Weighted clusters for the spin-1 bilinear-biquadratic model on the anisotropic triangular lattice, J = (−1, −0.2), b = 4

Spins 1 sit on the infinite anisotropic triangular lattice. Its 2D cell has one site (A), and A(0,1) is A shifted by (0,1) cells. Each cell's three bonds form two symmetry classes:
class 1, J₁ = −1: A–A(0,1), A–A(1,−1) (making a connected net)
class 2, J₂ = −0.2: A–A(1,0) (making chains)
H = Σ J [Sᵢ·Sⱼ + b (Sᵢ·Sⱼ)²] counts each bond once, with b = 4 and ħ = 1. Bound the ground-state energy per site, e.

Bounds are rounded outwards (lower ones down, upper ones up), and a tiny safety margin can shift even round values. Gaps and percentages come from the printed numbers.

Let c₁, c₂ be the means of ⟨S·S⟩ over each class and q₁, q₂ those of ⟨(S·S)²⟩ over each class. Then e = −2c₁ − 0.2 c₂ − 8q₁ − 0.8 q₂. One bond has S·S = −2, −1, 1 at total spin 0, 1, 2, with levels −14, −3, −5 in class 1; −2.8, −0.6, −1 in class 2. Term by term, e ≥ −2 × 14 − 2.8 = −30.8000.

Any state bounds e from above. These repeat a unit along the given cell vectors, perhaps with commuting or disjoint gates on top, so that interval arithmetic can evaluate them on the infinite lattice.
optimized unit | repeated by | e ≤
one unentangled spin | (1,0) (0,1) | −17.6 + 10⁻⁶
one 9-site cluster | (3,−3) (1,2) | −18.5956
one 9-site cluster joined by three 3-site gates | (3,−3) (2,1) | −18.9799

For Anderson's cluster bound, spread one cell's total couplings, −2 for c₁, −0.2 for c₂, −8 for q₁ and −0.8 for q₂, over the matching terms in a cluster, to make an operator W. Averaged over its symmetry copies, ⟨W⟩ = e in the ground state, so e ≥ λ for its lowest eigenvalue λ. The weights can be tuned, and other terms added with weights that cancel over equivalent places, since neither changes that average. These are six of 36 clusters tried with tuned weights, each the best trade-off of bound and simplicity in its size range, except V, picked as a weaker contrast:
I, a triangle: A, A(1,0), A(0,1)
II, A with four of its six neighbours: A, A(0,1), A(0,−1), A(1,−1), A(−1,1)
III, A with its six neighbours: A, A(1,0), A(−1,0), A(0,1), A(0,−1), A(1,−1), A(−1,1)
IV, a class-2 bond with six of its eight neighbours: A, A(1,0), A(0,1), A(1,−1), A(0,−1), A(1,1), A(−1,1), A(2,−1)
V, a class-2 bond with two of its eight neighbours and four further sites: A, A(1,0), A(0,1), A(1,−1), A(0,2), A(1,−2), A(−1,2), A(2,−2)
VI, a triangle with seven of its nine neighbours: A, A(1,0), A(0,1), A(1,−1), A(1,1), A(−1,1), A(0,2), A(−1,2), A(0,−1), A(2,−1)

The table has certified lower bounds on e, with the number of free weights in brackets. The gap is from a row's best bound to the best trial state's energy, relative to 7.2466, that state's depth below the infinite-temperature energy −176/15.
cluster | sites | bonds by class | equal weights | tuned weights | added pair terms | added four-site terms | gap | seconds
I | 3 | 2+1 | −23.0453 | none free | none free | not run | 56% | <0.1
II | 5 | 4+2 | −20.7060 | none free | none free | none free | 24% | <0.1
III | 7 | 8+4 | −21.0866 | −20.0519 (4) | none free | none free | 15% | 0.5
IV | 8 | 8+5 | −20.3759 | −19.9999 (4) | −19.9921 (6) | −19.9904 (9) | 14% | 1
V | 8 | 8+3 | −20.5666 | −20.4255 (4) | −20.3428 (6) | −20.3406 (9) | 19% | 0.7
VI | 10 | 12+6 | −20.5442 | −19.7645 (16) | −19.7486 (32) | not run | 11% | 62
On VI, tuned weights close 50% of the gap from −20.5442 and added pair terms 1.0%. The 7 sites of III beat the 8 of V by 0.2887.

Number the sites of IV from 1 to 8. Each row's terms share its weight evenly.
for | terms | equal weight | mean in a ground state of that W | tuned weight
c₁ | 1–3, 1–4, 2–3, 2–4 | −1 | −0.440 | −0.6
c₁ | 1–5, 1–7, 2–6, 2–8 | −1 | −0.621 | −1.4
c₂ | 1–2 | −0.04 | 0.025 | −2.2
c₂ | 3–6, 3–7, 4–5, 4–8 | −0.16 | −0.335 | 2
q₁ | 1–3, 1–4, 2–3, 2–4 | −4 | 2.346 | −3.4
q₁ | 1–5, 1–7, 2–6, 2–8 | −4 | 2.587 | −4.6
q₂ | 1–2 | −0.16 | 1.783 | −3
q₂ | 3–6, 3–7, 4–5, 4–8 | −0.64 | 2.298 | 2.2
Equal weights let q₁ be 2.346 on 1–3 but 2.587 on the equivalent 1–5. Tuning gives these two terms the weights −0.85 and −1.2, and both means become 2.409 in a mixture of the tuned W's lowest states. For total Sᶻ = 0, 1, 2, 3, 4, W's lowest levels are −20.0034, −19.9811, −19.8631, −19.5752, −19.3510, and no other sector goes below the least of them. With these rounded weights, interval Cholesky factorization proves W ≥ −20.0035, so e ≥ −20.0035. The table's −19.9999 comes from a separate certificate, with the weights tuned to seven decimals.

That optimum still tells apart operators that the lattice makes equivalent. Added terms equalize the set below, the best of up to four tried, using one of the two further free weights.
added terms | mean beforehand | weight
(S·S)² on 3–4 | 2.211 | −0.1
(S·S)² on 5–7, 6–8 | 2.372 | 0.1
The eight earlier weights are now 0.45, −2.45, −2.01, 1.81, −2.53, −5.47, −2.89, 2.09. With this rounding, W ≥ −19.9925, so e ≥ −19.9925, a gain of 0.011. The table's −19.9921 comes from a separate certificate, with all six free weights tuned to seven decimals.

The best lower bound is the table's entry for VI with added pair terms, whose certificate isn't printed. So −19.7486 ≤ e ≤ −18.9799, which is 1.3799 to 2.1486 below the unentangled state's −17.6. Diagonalizing 12 sites with periods (3,0) (2,−4) gives an uncertified −19.6261.
uncertified mean | optimum of cluster VI | best trial state | difference × coefficient in e
c₁ | −0.4952 | −0.4114 | −0.1676
c₂ | −0.0514 | 0.0089 | −0.0121
q₁ | 2.3953 | 2.2865 | 0.8704
q₂ | 1.9836 | 1.8864 | 0.0778
The last column adds up to 0.7685, which differs from cluster VI's gap of 0.7687 as its optimum's means are only approximate.

Retuning cluster IV, without added terms, at other values of b gives these bounds, beside its uncertified means:
b | e ≥ | c₁ | c₂ | q₁ | q₂
1 | −4.4001 | 0.21 | 0.21 | 1.79 | 1.79
2 | −9.5518 | −0.40 | −0.21 | 2.38 | 2.17
3 | −14.7677 | −0.44 | −0.18 | 2.40 | 2.12
5 | −25.2390 | −0.47 | −0.16 | 2.41 | 2.08
6 | −30.4817 | −0.48 | −0.16 | 2.41 | 2.07
8 | −40.9724 | −0.48 | −0.15 | 2.42 | 2.06
Used as a trial state at another b, the original ground state has energy e + (−2q₁ − 0.2 q₂)(b − 4), which can't be below that row's bound. Since e ≤ −18.9799, b = 8 gives 2q₁ + 0.2 q₂ ≤ (−40.9724 + 18.9799)/(−4) ≤ 5.499 and b = 1 gives 2q₁ + 0.2 q₂ ≥ (−4.4001 + 18.9799)/3 ≥ 4.859.